Bounds on the lowest ²Σ⁺ and ⁴Σ⁺ levels of Li₂He₂⁷⁺ (line with spacings R, 2R and R, R = 1 bohr)

Three electrons move in the continuum around fixed nuclei: Li(1), Li(2), He(1) and He(2) lie on a line in that order, with spacings R, 2R and R, where R = 1. In atomic units Ĥ = h₁ + h₂ + h₃ + 1/r₁₂ + 1/r₁₃ + 1/r₂₃, with h = −∇²/2 − 3/r_Li(1) − 3/r_Li(2) − 2/r_He(1) − 2/r_He(2). Energies omit the nuclear repulsion, 4/1 + 9/1 + 6/2 + 2·6/3 + 6/4 = 21.5. The point group is C∞v, of whose rotations about the z axis only multiples of 45° are used to sort the states. In each of the sectors ²Σ⁺ (totally symmetric) and ⁴Σ⁺, the levels are E₀ ≤ E₁ ≤ …, with each multiplet counted once. Enclose E₀.

Bounds are rounded outwards (lower ones and ρ down, upper ones up). Percentage gaps come from the printed numbers.

The simplest bound unites the centres. With the hydrogen-like g_A = −∇²/2 − 10/r_A, h = (3/10)g_Li(1) + (3/10)g_Li(2) + (1/5)g_He(1) + (1/5)g_He(2), so dropping the repulsion and filling each g's shells gives at least −112.5 for doublets (1s² 2s) and −75 for quartets (1s 2s 2p). The states of h below −2.73 are counted by the eigenvalues above 1 of its Birman–Schwinger kernel. Expanding that in 1540 Sturmians, with a bound on the rest, shows that eigenvalue number 19 is at most 0.983, so there are only 18: 8×σ + 4×π + δ. Gaussian orbitals |i⟩ approximate those, and 3×σ + π more allow for correlation. Bounds on their residuals prove h ≥ Σ eᵢ|i⟩⟨i| − 2.73(1 − P), where P projects on all 23. These are the main ones used below, with their radius about the centre of charge, their mean inverse distance from each kind of centre (which shows where they sit) and their e:

orbital | √⟨r²⟩ | ⟨1/r_Li(1)⟩ | ⟨1/r_Li(2)⟩ | ⟨1/r_He(1)⟩ | ⟨1/r_He(2)⟩ | e
1σ | 1.25 | 1.81 | 2.35 | 0.43 | 0.30 | −9.634
2σ | 1.49 | 2.36 | 1.86 | 0.42 | 0.29 | −7.745
3σ | 1.72 | 0.33 | 0.48 | 1.97 | 1.36 | −6.606
4σ | 1.86 | 0.40 | 0.64 | 1.02 | 1.42 | −5.005
1π | 1.5 | 0.90 | 1.04 | 0.43 | 0.31 | −4.875
5σ | 1.9 | 0.59 | 0.82 | 0.82 | 0.68 | −4.168
1δ | 2.0 | 0.53 | 0.61 | 0.42 | 0.32 | −3.143

Without repulsion a configuration has its bare energy, the sum of its e. Bazley's projection restores part of the repulsion: by Cauchy–Schwarz, 1/r₁₂ is at least the operator that is (Q r₁₂ Q)⁻¹ on a set Q of orbital pairs and 0 elsewhere. One use of it is to split Ĥ into pairs, as half the sum of hᵢ + hⱼ + 2/rᵢⱼ. Each term is then above −15.609 (³Σ⁺) as a triplet and −16.629 (¹Σ⁺) as a singlet. That gives (3/4)(−15.609 − 16.629) ≥ −24.179 for doublets, which have on average 3/2 pairs of each kind, and (3/2)(−15.609) ≥ −23.414 for quartets, whose three pairs are all triplets. With the three projected repulsions kept together, a state with an electron outside P is only known to lie above the other two electrons' bound plus that electron's −2.73. That is a ceiling on the bounds, at −17.885 − 2.73 = −20.615 for doublets and −16.473 − 2.73 = −19.203 for quartets. With all pairs in Q, the sectors with the lowest bounds are:

sector | lowest configuration | bare | configurations | E₀ ≥
²Σ⁺ | (1σ)² 2σ | −9.634 − 9.634 − 7.745 = −27.013 | 751 | −23.748
²Π | (1σ)² 1π | −9.634 − 9.634 − 4.875 = −24.143 | 850 | −21.198
²Δ | (1σ)² 1δ | −9.634 − 9.634 − 3.143 = −22.411 | 447 | ceiling
⁴Σ⁺ | 1σ 2σ 3σ | −9.634 − 7.745 − 6.606 = −23.985 | 285 | −22.314
⁴Π | 1σ 2σ 1π | −9.634 − 7.745 − 4.875 = −22.254 | 385 | −19.840
⁴Δ | 1σ 2σ 1δ | −9.634 − 7.745 − 3.143 = −20.522 | 190 | ceiling
⁴Σ⁻ | 1σ (1π)² | −9.634 − 4.875 − 4.875 = −19.384 | 186 | ceiling

The next bare energies in ²Σ⁺ are (1σ)² 3σ at −25.874, 1σ (2σ)² at −25.124 and (1σ)² 4σ at −24.273. The next bare energies in ⁴Σ⁺ are 1σ 2σ 4σ at −22.384, 1σ 2σ 5σ at −21.547 and 1σ 3σ 4σ at −21.245. With Q limited to pairs of the lowest orbitals (26 s in all), the ceiling and the first two levels' bounds are:

orbitals | ²Σ⁺ ceiling | E₀ ≥ | E₁ ≥ | ⁴Σ⁺ ceiling | E₀ ≥ | E₁ ≥
2 | −20.724 | −24.601 | −23.723 | −19.258 | −23.135 | −21.534
3 | −20.723 | −23.876 | −23.683 | −19.257 | −22.397 | −21.533
4 | −20.715 | −23.858 | −23.663 | −19.252 | −22.374 | −20.717
7 | −20.683 | −23.825 | −23.621 | −19.242 | −22.363 | −20.704
11 | −20.675 | −23.809 | −23.578 | −19.226 | −22.341 | −20.672
18 | −20.667 | −23.801 | −23.557 | −19.224 | −22.337 | −20.665
20 | −20.653 | −23.787 | −23.515 | −19.221 | −22.334 | −20.657
23 | −20.615 | −23.748 | −23.451 | −19.203 | −22.314 | −20.635

For a normalized ψ of K symmetrized correlated Gaussians, λ = ⟨Ĥ⟩ is an upper bound and r = (Ĥ − λ)ψ is the residual. If λ < ρ ≤ E₁, then (Ĥ − E₀)(Ĥ − ρ) ≥ 0, which gives Temple's E₀ ≥ λ − ‖r‖²/(ρ − λ). Even with half its kinetic energy, h is certified to stay above −17. So with T the electrons' kinetic energy and any s > 0, Ĥ + c ≥ (T + s)/2 for c = 51 + s/2. Dividing the product by Ĥ + c discounts the residual's short wavelengths, and gives the weighted bound E₀ ≥ λ − μ(ρ + c)/(ρ − λ) for a certified μ ≥ 2⟨r|(T + s)⁻¹|r⟩. Both norms are rounded up far enough to cover the rounding of λ.

²Σ⁺ has ρ = −23.451, s = 10 and c = 56:

K | λ | ‖r‖² | μ | Temple's bound | weighted bound | seconds
4 | −22.930 | 48.7 | 0.815 | no bound | no bound | 0.1
8 | −23.318 | 39.0 | 0.398 | no bound | no bound | 0.2
16 | −23.480 | 30.1 | 0.195 | −1061.5 | −242.344 | 0.6
32 | −23.559 | 20.5 | 0.0787 | −213.4 | −47.278 | 1.7
64 | −23.592 | 13.2 | 0.0289 | −117.3 | −30.264 | 6.7
128 | −23.604 | 8.15 | 0.00894 | −76.9 | −25.506 | 22
256 | −23.608 | 3.90 | 0.00196 | −48.5 | −24.015 | 99

In the last row ρ − λ = 0.157, so the weighted bound subtracts 0.00196·32.549/0.157 ≤ 0.407.

⁴Σ⁺ has ρ = −20.635, s = 10 and c = 56:

K | λ | ‖r‖² | μ | Temple's bound | weighted bound | seconds
4 | −21.724 | 56.5 | 0.672 | −73.7 | −43.548 | 0.1
8 | −22.013 | 40.6 | 0.312 | −51.5 | −30.021 | 0.2
16 | −22.148 | 36.2 | 0.173 | −46.1 | −26.192 | 0.5
32 | −22.215 | 20.1 | 0.0530 | −35.0 | −23.402 | 1.7
64 | −22.238 | 11.7 | 0.0156 | −29.54 | −22.583 | 6.3
128 | −22.2446 | 6.03 | 0.00356 | −26.00 | −22.3229 | 24
256 | −22.2459 | 2.94 | 0.000908 | −24.08 | −22.2659 | 65

In the last row ρ − λ = 1.6109, so the weighted bound subtracts 0.000908·35.365/1.6109 ≤ 0.0200.

Here are the lower bounds together. In brackets is each one's gap to the best upper bound, relative to the ionization energy (the ion's ground energy, from a separate trial function, less this level's upper bound: −17.765 + 23.608 = 5.843 for ²Σ⁺) and the mean electron repulsion (1.679 for ⁴Σ⁺).

method | ²Σ⁺ | ⁴Σ⁺
united centres | −112.5 (1521%) | −75 (3142%)
bare | −27.013 (58%) | −23.985 (104%)
pairs | −24.179 (9.8%) | −23.414 (70%)
Bazley, 23 orbitals | −23.748 (2.4%) | −22.314 (4.1%)
Temple | −48.5 (426%) | −24.08 (109%)
weighted | −24.015 (7.0%) | −22.2659 (1.2%)
E₀ ∈ | [−23.748, −23.608] | [−22.2659, −22.2459]

⁴Σ⁺ − ²Σ⁺ is in [1.3421, 1.5021], and the first row whose bound on ⁴Σ⁺ proves that order is "pairs". Adding 21.5 for the centres puts ²Σ⁺ above −2.248, at least 9.474 above separated ground-state Li⁺ + Li²⁺ + He²⁺ + He²⁺ (at most −(3 − 5/16)² − 9/2 ≤ −11.722, by a screened 1s² trial function). Adding 21.5 for the centres puts ⁴Σ⁺ above −0.766, at least 10.234 above separated ground-state Li²⁺ + Li²⁺ + He⁺ + He²⁺ (−9/2 − 9/2 − 2 = −11). The lowest doublet is ²Σ⁺, as the same methods give ²Π ≥ −21.198 and at least −20.615 in every other sector. The lowest quartet is ⁴Σ⁺, as the same methods give ⁴Π ≥ −19.840 and at least −19.203 in every other sector. The last trial functions have these means, which are not bounds (Σ runs over the electrons or their pairs, and equivalent centres are averaged):

state | kinetic energy | r₁₂ | Σ1/rᵢⱼ | Σ1/r_Li(1) | Σ1/r_Li(2) | Σ1/r_He(1) | Σ1/r_He(2)
²Σ⁺ | 10.498 | 2.19 | 2.154 | 4.167 | 4.761 | 2.704 | 2.033
⁴Σ⁺ | 12.835 | 2.34 | 1.679 | 4.440 | 4.597 | 2.740 | 2.084